Bounds on the magnetization curve of the spin-1/2 Heisenberg antiferromagnet on the bilayer J₁–J₂ square lattice, J = (1/4, 1, 1/2)

Spins 1/2 sit on the infinite bilayer J₁–J₂ square lattice. Its 2D cell has two sites (A1, A2), and A1(1,0) is A1 shifted by (1,0) cells. Each cell's nine bonds form three symmetry classes:
class 1, J₁ = 1/4: A1–A1(1,0), A1–A1(0,1), A2–A2(1,0), A2–A2(0,1) (in a layer, making separate nets)
class 2, J₂ = 1: A1–A1(1,1), A1–A1(1,−1), A2–A2(1,1), A2–A2(1,−1) (in a layer, making separate nets)
class 3, J₃ = 1/2: A1–A2 (rungs, making dimers)
H = Σ J Sᵢ·Sⱼ − h Σ Sᶻᵢ counts each bond once, with ħ = 1. Bound the ground-state energy per site e at every h ≥ 0, and the field h* at which all spins become polarized.

Decimal bounds and ranges are rounded outwards (lower ends down, upper ends up). Gaps and the trial energy's size come from the rounded bounds.

Let c₁, c₂, c₃ be the mean of ⟨S·S⟩ over each class, and m that of ⟨Sᶻ⟩. Then e = (1/2)c₁ + 2c₂ + (1/4)c₃ − hm. A piece with total spin T has Tᶻ ≤ T, so any rising line under its levels, plotted against T, is an operator inequality in Tᶻ. Averaged over the piece's symmetry copies, it holds for these means in any state. S₁, S₂, … are a piece's spins as listed, and a sum of spins shares its letter with its quantum number.

The bond A1–A1(1,0) has levels −3/4, 1/4 at T = 0, 1, so c₁ ≥ max[−3/4, 2m − 3/4].
The bond A1–A1(1,1) likewise gives c₂ ≥ max[−3/4, 2m − 3/4].
The bond A1–A2 likewise gives c₃ ≥ max[−3/4, 2m − 3/4].
(a) On the five-arm star {A1, A2, A1(1,1), A1(1,−1), A1(−1,1), A1(−1,−1)}, K = S₂+…+S₆ and T = S₁+K give S₁·K = (1/2)T(T+1) − (1/2)K(K+1) − 3/8. Its lowest level for each T is −3/4, −5/4, −7/4, 5/4 at T = 0, 1, 2, 3, and Tᶻ averages to 6m. So
  4c₂ + c₃ ≥ max[−7/4, 18m − 31/4].
(b) On the square pyramid {A1, A1(1,0), A1(−1,0), A1(0,1), A1(0,−1)}, K = S₂+S₃, L = S₄+S₅ and T = S₁+K+L give S₁·K + S₁·L + K·L = (1/2)T(T+1) − (1/2)L(L+1) − (1/2)K(K+1) − 3/8. Its lowest level for each T is −2, −1/2, 2 at T = 1/2, 3/2, 5/2, and Tᶻ averages to 5m. So
  4c₁ + 4c₂ ≥ max[−2, (15/2)m − 11/4, (25/2)m − 17/4].
(c) On the square {A1, A1(2,0), A1(1,1), A1(1,−1)} (opposite corners first), K = S₁+S₂, L = S₃+S₄ and T = K+L give K·L = (1/2)T(T+1) − (1/2)L(L+1) − (1/2)K(K+1). Its lowest level for each T is −2, −1, 1 at T = 0, 1, 2, and Tᶻ averages to 4m. So
  4c₂ ≥ max[−2, 4m − 2, 8m − 3].

Minimizing e under these, with c₁ ≤ 1/4, c₂ ≤ 1/4, c₃ ≤ 1/4 and |m| ≤ 1/2, gives a broken line:
h | optimal c₁, c₂, c₃ | optimal m | e ≥
0 to 1/2 | 0, −1/2, 1/4 | 0 | −15/16
1/2 to 23/16 | −1/10, −2/5, −3/20 | 1/10 | −71/80 − (1/10)h
23/16 to 47/16 | −1/24, −1/3, −5/12 | 1/6 | −19/24 − (1/6)h
47/16 to 71/16 | 1/32, −1/4, −1/4 | 1/4 | −35/64 − (1/4)h
71/16 to 81/16 | 1/40, −3/20, −3/20 | 3/10 | −13/40 − (3/10)h
above 81/16 | 1/4, 1/4, 1/4 | 1/2 | 11/16 − (1/2)h
As e is concave in h, and its slope is at least −1/2, only the corners need proof, each by a positive combination of the inequalities. For example:
  h = 0: e = (1/8)(−c₃) + (3/8)(4c₂ + c₃) + (1/2)(c₁ + c₂) ≥ −1/32 − 21/32 − 1/4 = −15/16
  h = 47/16: e = (1/4)(c₃ − 2m) + (1/16)(8c₁ + 8c₂ − 15m) + (3/2)(c₂ − m) ≥ −3/16 − 11/32 − 3/4 = −41/32
  h = 81/16: e = (3/2)(c₂ − 2m) + (1/4)(c₃ − 2m) + (1/16)(8c₁ + 8c₂ − 25m) ≥ −9/8 − 3/16 − 17/32 = −59/32

Trial states give upper bounds. In the cone state the spins have azimuth 0° at A1, 180° at A2, advancing by 0° and 180° per cell along the axes, and one polar angle θ. So e ≤ −(9/16) sin²θ + (11/16) cos²θ − (1/2)h cos θ, which is least at cos θ = (1/5)h, up to 1.
State 1 has all spins up: c₁ = 1/4, c₂ = 1/4, c₃ = 1/4 and m = 1/2, so e ≤ 11/16 − (1/2)h.

The pieces are added one at a time below. Gaps are relative to 0.562, the size of the trial energy at h = 0. The last column is what the inequalities allow once e is at most the trial energy, before that is rounded.
h | e ≥ from bonds | with (a) | with (b) | with (c) | e ≤ | gap | m over its saturated value
0 | −2.063 | −1.313 | −0.938 | −0.938 | −0.562 (cone) | 67% | ≤ 0.49
1 | −2.063 | −1.313 | −1.040 | −0.988 | −0.612 (cone) | 67% | ≤ 0.61
2 | −2.063 | −1.438 | −1.169 | −1.125 | −0.762 (cone) | 65% | ≤ 0.71
3 | −2.063 | −1.563 | −1.369 | −1.297 | −1.012 (cone) | 51% | 0.06 to 0.81
4 | −2.063 | −1.763 | −1.569 | −1.547 | −1.362 (cone) | 33% | 0.25 to 0.91
5 | −2.063 | −1.963 | −1.825 | −1.825 | −1.812 (state 1) | 2.3% | 0.55 to 1.00

Above h = 81/16 the lower bound equals the polarized state's energy, so h* ≤ 81/16. The cone is lower than that state up to h = 5. So 5.000 ≤ h* ≤ 5.063.